The saturation field of a spin-(½, 3/2) Heisenberg strip with two sites, one triangle and one square per cell

Each cell n ∈ ℤ has spins aₙ and bₙ of lengths ½ and 3/2 (ħ = 1), and

H = H₀ − h Sᶻ_total, with H₀ = Σₙ [aₙ·bₙ + bₙ·aₙ₊₁ + aₙ·aₙ₊₁ + bₙ·bₙ₊₂].

Bracket h_sat, the least h at which the polarized state is a ground state.

Upper bounds are rounded up.

The polarized state has ⟨H₀⟩ = 2 × 3/4 + 1/4 + 9/4 = 4 per cell. A magnon (one spin lowered by a step) of momentum k costs an eigenvalue of h + T, where the Hermitian matrix T has

T_aa = −4 + cos k, T_bb = −4 + 3 cos 2k, T_ab = 0.5√3 (1 + e^(−ik)).

With u = cos k, det(h + T) = h² + 6u²h + uh − 11h + 6u³ − 24u² − 8.5u + 26.5. This is h(h − 4) at k = 0 and (h − 5)(h − 1) at k = π. Over all k, the largest root in h occurs at k ≈ 0.492π. Below it a magnon lowers the energy, so h_sat ≥ h₁ ≈ 7.439977.

For each spin let ν = s − Sᶻ and β = S⁺/√(2s). Then, summing the quadratic form over sites, H = const + β†(h + T)β + V, with

V = Σₙ [ν(aₙ)ν(bₙ) + ν(bₙ)ν(aₙ₊₁) + ν(aₙ)ν(aₙ₊₁) + ν(bₙ)ν(bₙ₊₂) + (h − 4) ν(bₙ)(ν(bₙ) − 1)/3].

Every part is nonnegative at h₁, so h_sat = h₁ exactly.

For comparison, H is the sum of the translates of

K = (1/2) (a₂·b₂ + a₃·b₃ + b₁·a₂ + b₂·a₃) + a₂·a₃ + b₁·b₃ − h[(1/2) (aᶻ₂ + aᶻ₃) + (1/3) (bᶻ₁ + bᶻ₂ + bᶻ₃)],

whose polarized state lies below all its states with 1, 2, 3 and 4 magnons beyond h ≈ 9.9761, 8.538, 7.182 and 6.004 respectively (no larger number needs more than the highest of these), so h_sat ≤ 9.977. Adding to K the best terms that cancel between translates gives 7.43998.

With coupling g on bₙ·bₙ₊₂, the cluster a₁…b₃ confirms each h₁ as h_sat to 0.00001:

g | h₁ | reached at
−1 | 5 | k = π
0.25 | 5 | k = π
0.5 | 5.2268 | k ≈ 0.489π
1.5 | 10.2415 | k ≈ 0.496π
2 | 13.1641 | k ≈ 0.498π
3 | 19.0995 | k ≈ 0.499π